Ground-space overlaps and the gap of a qubit chain with a matrix-product ground state

On an infinite chain with the states |0⟩, |1⟩, Ω has amplitudes ⋯A(s₁)A(s₂)⋯, where
A(0) = [[1,0], [3,0]]
A(1) = [[3,1], [0,1]]
In H = Σhᵢ, each h projects 3 adjacent sites on the kernel of their density matrix in Ω. Bound the bulk gap Δ.

All bounds are rounded outwards (lower ones down, upper ones up). Percentages come from the printed bounds.

The entries of A(s₁)A(s₂)A(s₃) give the 3-site states that occur in Ω:
(1,1): |000⟩ + 3|001⟩ + 6|010⟩ + 9|011⟩ + 6|100⟩ + 18|101⟩ + 21|110⟩ + 27|111⟩
(1,2): |001⟩ + 4|011⟩ + 6|101⟩ + 13|111⟩
(2,1): 3|000⟩ + 9|001⟩ + 18|010⟩ + 27|011⟩ + 3|100⟩ + 9|101⟩ + 3|110⟩
(2,2): 3|001⟩ + 12|011⟩ + 3|101⟩ + |111⟩
They span 4 of 8 dimensions. Products of length 2 span all 2×2 matrices and 3 sites have exactly 4 zero-energy states. So on any longer stretch those differ only by their end indices, and Ω is the infinite chain's only one.

Lower bounds. Let εₘ be the least nonzero level of m consecutive terms with open ends. Terms more than 2 apart commute, so their products are ≥ 0, and ‖h‖ ≤ 1. Squaring the block and adding its translates, as Knabe did, then gives Δ ≥ (mεₘ − 2²)/(m − 2). A semidefinite program also finds a γ for which H² − γH splits into positive m-term pieces and positive distant products, so Δ ≥ γ.
m | largest matrix | εₘ ≥ | Knabe | unknowns in the program | γ | seconds
3 | 32 | 0.6241 | none | 78 | 0.5022 | 0.03
4 | 64 | 0.5806 | none | 406 | 0.50416 | 0.1
5 | 128 | 0.5573 | none | 1830 | 0.504295 | 2
6 | 256 | 0.5433 | none | – | not run | 0.04
7 | 512 | 0.5341 | none | – | not run | 0.2
8 | 1024 | 0.5279 | 0.0372 | – | not run | 1

The transfer map E(X) = ΣA(s)XA(s)ᵀ is [[10,3,3,1], [3,3,0,1], [3,0,3,1], [9,0,0,1]] on X₁₁,X₁₂,X₂₁,X₂₂. From (x − 3)(x − 13)(x² − x + 3) = 0 its top eigenvalue is λ = 13, with left eigenvector L = [[30,9], [9,4]] and right R = [[8,3], [3,6]]. The next in modulus is 3, so the correlation length is 0.682.

Inner products of n-site ground states are entries of Eⁿ:
E²: [[127,39,39,17], [48,18,9,7], [48,9,18,7], [99,27,27,10]]
E³: [[1657,498,498,222], [624,198,171,82], [624,171,198,82], [1242,378,378,163]]
E⁴: [[21556,6465,6465,2875], [8085,2466,2385,1075], [8085,2385,2466,1075], [16155,4860,4860,2161]]
They fix δ = ‖G_XY G_YZ − G_XYZ‖, where G projects on the zero-energy states of adjacent stretches X, Y, Z. Following Fannes, Nachtergaele and Werner, cover the chain by blocks XY of m terms, s = |X| = |Z| sites apart. Each is at least εₘ(1 − G), and those projectors add up to an operator with gap at least 1 − 2δ. Averaging over the s placements gives Δ ≥ (s/m)εₘ(1 − 2δ):
3+2+3 sites: δ ≤ 0.288, Δ ≥ (3/3)·0.6241·0.424 ≥ 0.264
3+3+3 sites: δ ≤ 0.0557, Δ ≥ (3/4)·0.5806·0.8886 ≥ 0.386
4+3+4 sites: δ ≤ 0.0557, Δ ≥ (4/5)·0.5573·0.8886 ≥ 0.396
4+4+4 sites: δ ≤ 0.0109, Δ ≥ (4/6)·0.5433·0.9782 ≥ 0.354
5+4+5 sites: δ ≤ 0.0109, Δ ≥ (5/7)·0.5341·0.9782 ≥ 0.373
5+5+5 sites: δ ≤ 0.00252, Δ ≥ (5/8)·0.5279·0.99496 ≥ 0.328
Nachtergaele's martingale method instead sorts an excitation by the leftmost site Z at which it leaves the ground space. If YZ has n sites and m terms, X is infinite and δ√n < 1, then Δ ≥ εₘ(1 − δ√n)²/m:
∞+4+1 sites: δ ≤ 0.0119, δ√5 ≤ 0.027, Δ ≥ 0.6241·0.973²/3 ≥ 0.196
∞+5+1 sites: δ ≤ 0.00245, δ√6 ≤ 0.007, Δ ≥ 0.5806·0.993²/4 ≥ 0.143
∞+6+1 sites: δ ≤ 0.000601, δ√7 ≤ 0.002, Δ ≥ 0.5573·0.998²/5 ≥ 0.111
∞+7+1 sites: δ ≤ 0.000142, δ√8 ≤ 0.001, Δ ≥ 0.5433·0.999²/6 ≥ 0.0903
∞+8+1 sites: δ ≤ 0.000033, δ√9 ≤ 0.001, Δ ≥ 0.5341·0.999²/7 ≥ 0.0761
∞+9+1 sites: δ ≤ 0.000008, δ√10 ≤ 0.001, Δ ≥ 0.5279·0.999²/8 ≥ 0.0658

One site has density matrix [[160,267], [267,529]]/689. A single mode Σₓe^(ikx)(Oₓ − ⟨O⟩)Ω is orthogonal to Ω, so Δ is at most its energy f/S, where f and S are the Fourier sums over all x of ⟨O₀†HOₓ⟩ and of the connected Cₓ = ⟨O₀†Oₓ⟩. Cₓ and S come from unrounded values. Leaving out each O that repeats a bound:
O | ⟨O⟩ | C₀, C₁, C₂ | f | k | S | Δ ≤
|0⟩⟨0| | 160/689 | 0.178, −0.0361, −0.00309 | 0.19942 − 0.16628 cos k + 0.020409 cos 2k | 0 | 0.10097 | 0.531
|0⟩⟨1| | 267/689 | 0.618, 0.0533, 0.0170 | 0.787 − 0.0411 cos k + 0.0249 cos 2k | 0 | 0.767 | 1.01
|1⟩⟨0| | 267/689 | 0.0821, 0.0533, 0.0170 | 0.0547 + 0.0579 cos k + 0.00907 cos 2k | 0 | 0.231 | 0.527
Optimizing a plane wave of one tensor that replaces the A's on 1, 2, 3, 4, 5, 6 sites (4, 8, 16, 32, 64, 128 parameters, 0.09 s) gives Δ ≤ 0.50445, 0.504324, 0.504311, 0.504310, 0.504310, 0.504310 at k = 0.

So 0.504295 ≤ Δ ≤ 0.504310, a width of 0.0030% of the upper bound. Overlapping blocks reach 79% of the upper bound, and the martingale method 39%.